Weighted cluster bounds for the ionic t–V model on the square lattice at n = 3/8

Spinless fermions move on an infinite two-dimensional lattice with sites A and B in each cell. Each cell's bonds, with the far end's cell offset in brackets, are A–B, B–A(1,0), B–A(0,1), B–A(1,1). Each site has four bonds.

  H = Σ_bonds [−t T_ij + V n_i n_j] + Σ_sites ε n_i,

with T_ij = c†_i c_j + h.c. and n_i = c†_i c_i. Here t = 1 and V = 4; ε = 0.5 on A; ε = −0.5 on B. There are n = 3/8 fermions per site, or 3/4 per cell, and e is the ground-state energy per site. How well do clusters of 2 to 14 sites bound e from below?

Bounds are rounded outwards (lower ones down, upper ones up), and levels are rounded down unless marked “about”. Unless stated otherwise, gaps and percentages come from the printed numbers.

Single bonds. Sharing each site's terms equally among its bonds writes H as a sum of two-site operators h.
  4 per cell (1 = A, 2 = B): h = −T_12 + 4 n_1 n_2 + 0.125 n_1 − 0.125 n_2. With N = 0 to 2 fermions the lowest levels are 0, −0.125√65 ≥ −1.0078 and 4.
A bond holds N = 3/4 on average, and the cheapest mixture has N = 0 and 1, with weights 1/4 and 3/4, so e ≥ 2 × [1/4 × (0) + 3/4 × (−1.0078)] = −1.5117.

Upper bounds come from trial states. Uncorrelated sites, filled at random so as to minimize just the on-site terms, have energy −0.1875. A Hartree–Fock state with about equal densities on equivalent sites gives e ≤ −0.3939. Separate strips holding 7/8 of the bonds, in matrix-product states of bond dimension 120, give e ≤ −0.3671. Large domains of trial states with densities 1/4 and 1/2 give e ≤ −0.4220. A gap is the distance from a lower bound to −0.4220, relative to the energy −0.1875 + 0.4220 = 0.2345 gained over the uncorrelated sites.

Anderson's clusters. Averaging a ground state over the lattice's symmetries keeps its energy and gives equivalent terms equal means. So if a cluster operator h has the same total coefficient, for each type of term, as one cell of H − μ Σ n_i, then 2e − 0.75μ = ⟨h⟩, which is at least the lowest level λ of h over all sectors of particle number. Each bound has its own best μ, and a cluster's means refer to a mixture of the lowest states of h with the right density. The table gives the lower bound on e when each total is shared equally, and when the shares are optimized. Sites are named by position, so B10 is site B of cell (1,0).
row | sites | shape | bonds | largest sector | equal weights | optimized | gap | seconds
(a) | A00 B00 A01 | path | 2 | 3 | −1.4768 | −1.4768 | 450% | <0.1
(b) | B00 A01 B01 A11 | 4-ring | 4 | 6 | −0.8190 | −0.8190 | 169% | <0.1
(c) | A00 B00 A01 A10 | star | 3 | 6 | −1.2431 | −1.2431 | 350% | <0.1
(d) | A00 B00 A01 B01 A11 | 4-ring, one dangling site | 5 | 10 | −0.9098 | −0.8091 | 165% | <0.1
(e) | A00 B00 A01 A10 A11 | star | 4 | 10 | −1.0887 | −1.0887 | 284% | <0.1
(f) | B00 A01 B01 A10 B10 A11 | two 4-rings | 7 | 20 | −0.7752 | −0.6469 | 96% | <0.1
(g) | A00 B00 A01 B01 A10 A11 | 4-ring, two dangling sites | 6 | 20 | −0.9097 | −0.7937 | 159% | <0.1
(h) | A00 B00 A01 B01 A10 B10 A11 | two 4-rings, one dangling site | 8 | 35 | −0.7828 | −0.6372 | 92% | <0.1
(i) | B00 A01 B01 A02 B02 A11 B11 A12 | three 4-rings | 10 | 70 | −0.7681 | −0.6177 | 83% | 0.1
(j) | A00 B00 A01 B01 A10 B10 A11 B11 | two 4-rings, two dangling sites | 9 | 70 | −0.7454 | −0.5641 | 61% | 0.2
(k) | B00 A01 B01 A10 B10 A11 B11 A12 A21 | four 4-rings | 12 | 126 | −0.7282 | −0.5569 | 58% | 0.2
(l) | A00 B00 A01 B01 A10 B10 A11 B11 A12 | three 4-rings, one dangling site | 11 | 126 | −0.7577 | −0.5596 | 59% | 0.5
(m) | A00 B00 A01 B01 A10 B10 A11 B11 A12 A21 | four 4-rings, one dangling site | 13 | 252 | −0.7397 | −0.5527 | 56% | 0.6
(n) | A00 B00 A01 B01 A02 A10 B10 A11 B11 A12 | three 4-rings, two dangling sites | 12 | 252 | −0.7652 | −0.5559 | 57% | 0.6
(o) | B01 A02 B02 B10 A11 B11 A12 B12 A13 A21 B21 A22 | six 4-rings | 17 | 924 | −0.6282 | −0.5366 | 49% | 2
(p) | A00 B00 A01 B01 A02 A10 B10 A11 B11 A12 A20 A21 | four 4-rings, three dangling sites | 15 | 924 | −0.7832 | −0.5477 | 54% | 2
(q) | B00 A01 B01 A02 B02 A10 B10 A11 B11 A12 B12 A13 A21 A22 | seven 4-rings | 20 | 3432 | −0.6754 | −0.5200 | 42% | 3
(r) | A00 B00 A01 B01 A02 B02 A10 B10 A11 B11 A12 B12 A21 A22 | six 4-rings, one dangling site | 19 | 3432 | −0.6981 | −0.5245 | 44% | 14
With equal weights (d), (e), (g), (h), (l), (m), (n), (p), (q) and (r) each lose to some smaller cluster. Optimized, (i) with 8 sites beats every equal-weight row. At equal size, optimized (j) beats (i) despite having fewer bonds.

Number the sites as listed, from 1. Row (d) has bonds 12 23 25 34 45. Its optimized weights, at μ = 1.29, round to
  h = −2.79(T_23 + T_25)/2 − 1.21(T_34 + T_45)/2 + 1.85 n_1 n_2 + 2.12(n_2 n_3 + n_2 n_5)/2 + 12.03(n_3 n_4 + n_4 n_5)/2 − 0.4 n_1 − 0.39(n_3 + n_5)/2 − 0.41 n_2 − 1.38 n_4.
With 0, 1, 2, … fermions the lowest levels are about 0.00, −2.588, −2.585, −1.93, 2.56, 13.42. The proved minimum gives e ≥ [−2.5880 + 1.29 × 0.75]/2 ≥ −0.8103. A separate certificate, not shown, has less rounded coefficients, and its own minimum over all particle numbers gives −0.8091.

Row (f) has bonds 12 14 16 23 36 45 56. Its optimized weights, at μ = 1.01, round to
  h = −0.72(T_12 + T_14)/2 − 1.04 T_16 − 0.59(T_23 + T_45)/2 − 1.65(T_36 + T_56)/2 + 4.01(n_1 n_2 + n_1 n_4)/2 + 2.79 n_1 n_6 + 2.05(n_2 n_3 + n_4 n_5)/2 + 7.15(n_3 n_6 + n_5 n_6)/2 − 0.4(n_2 + n_4)/2 − 0.11 n_6 − 0.84 n_1 − 0.67(n_3 + n_5)/2.
The levels are about 0.00, −2.052, −2.055, −2.052, 0.22, 3.67, 13.98. The proved minimum gives e ≥ [−2.0551 + 1.01 × 0.75]/2 = −0.6488. A separate certificate with less rounded coefficients gives −0.6469.

Row (k) has bonds 12 14 16 23 36 38 45 56 59 67 78 79. In its certificate, at μ = 0.88, h is the sum over rows of the coefficient times the average of the operators.
operators | equal share | mean at equal shares (uncertified) | optimized coefficient, rounded
T_ij, total −4:
  T_12, T_14, T_23, T_38, T_45, T_59, T_78, T_79 | 2/3 | 0.48 | −1.06
  T_16, T_36, T_56, T_67 | 1/3 | 0.17 | −2.94
n_i n_j, total 16:
  n_1 n_2, n_1 n_4, n_2 n_3, n_3 n_8, n_4 n_5, n_5 n_9, n_7 n_8, n_7 n_9 | 2/3 | 0.02 | 5.86
  n_1 n_6, n_3 n_6, n_5 n_6, n_6 n_7 | 1/3 | 0.01 | 10.14
n_i on A, total −0.38:
  n_2, n_4, n_8, n_9 | 4/5 | 0.21 | −0.18
  n_6 | 1/5 | 0.05 | −0.2
The terms that leave no choice add −1.38(n_1 + n_3 + n_5 + n_7)/4.
The levels are about 0.00, −1.766, −1.773, −1.774, −1.774, −1.38, 0.88, 2.43, 3.97, 14.24. The proved minimum gives e ≥ [−1.7741 + 0.88 × 0.75]/2 ≥ −0.5571. A separate certificate with less rounded coefficients gives −0.5569. Equal weights let ⟨T_12⟩ exceed ⟨T_16⟩ by 0.31, and the optimum brings both to about 0.32.

Reweighting (k) gains 0.1713, or 56% of its gap at equal weights. By the unrounded bounds of separate runs, reweighting only T_ij gives 68% of that gain, only n_i gives 31% and only n_i n_j gives under 1%. Reweighting all but T_ij gives 46%, all but n_i gives 99% and all but n_i n_j gives 73%.

The gap 0.1349 of (k) splits among the terms of H by the difference of their uncertified means:
term | coefficient per site | mean in the bound | in the best trial state | part of the gap
T_ij | −2 | 0.3163 | 0.1982 | 0.236
n_i n_j | 8 | 0.0188 | 0.0149 | −0.031
n_i on A | 0.25 | 0.2265 | 0.0854 | −0.035
n_i on B | −0.25 | 0.5235 | 0.6646 | −0.035

Result: −0.5200 ≤ e ≤ −0.4220, a gap of 42%. The lower bound comes from row (q), by a separate certificate that is not shown. The best single-domain mean-field energy found, −0.3939, is too high by 0.0281 to 0.1261.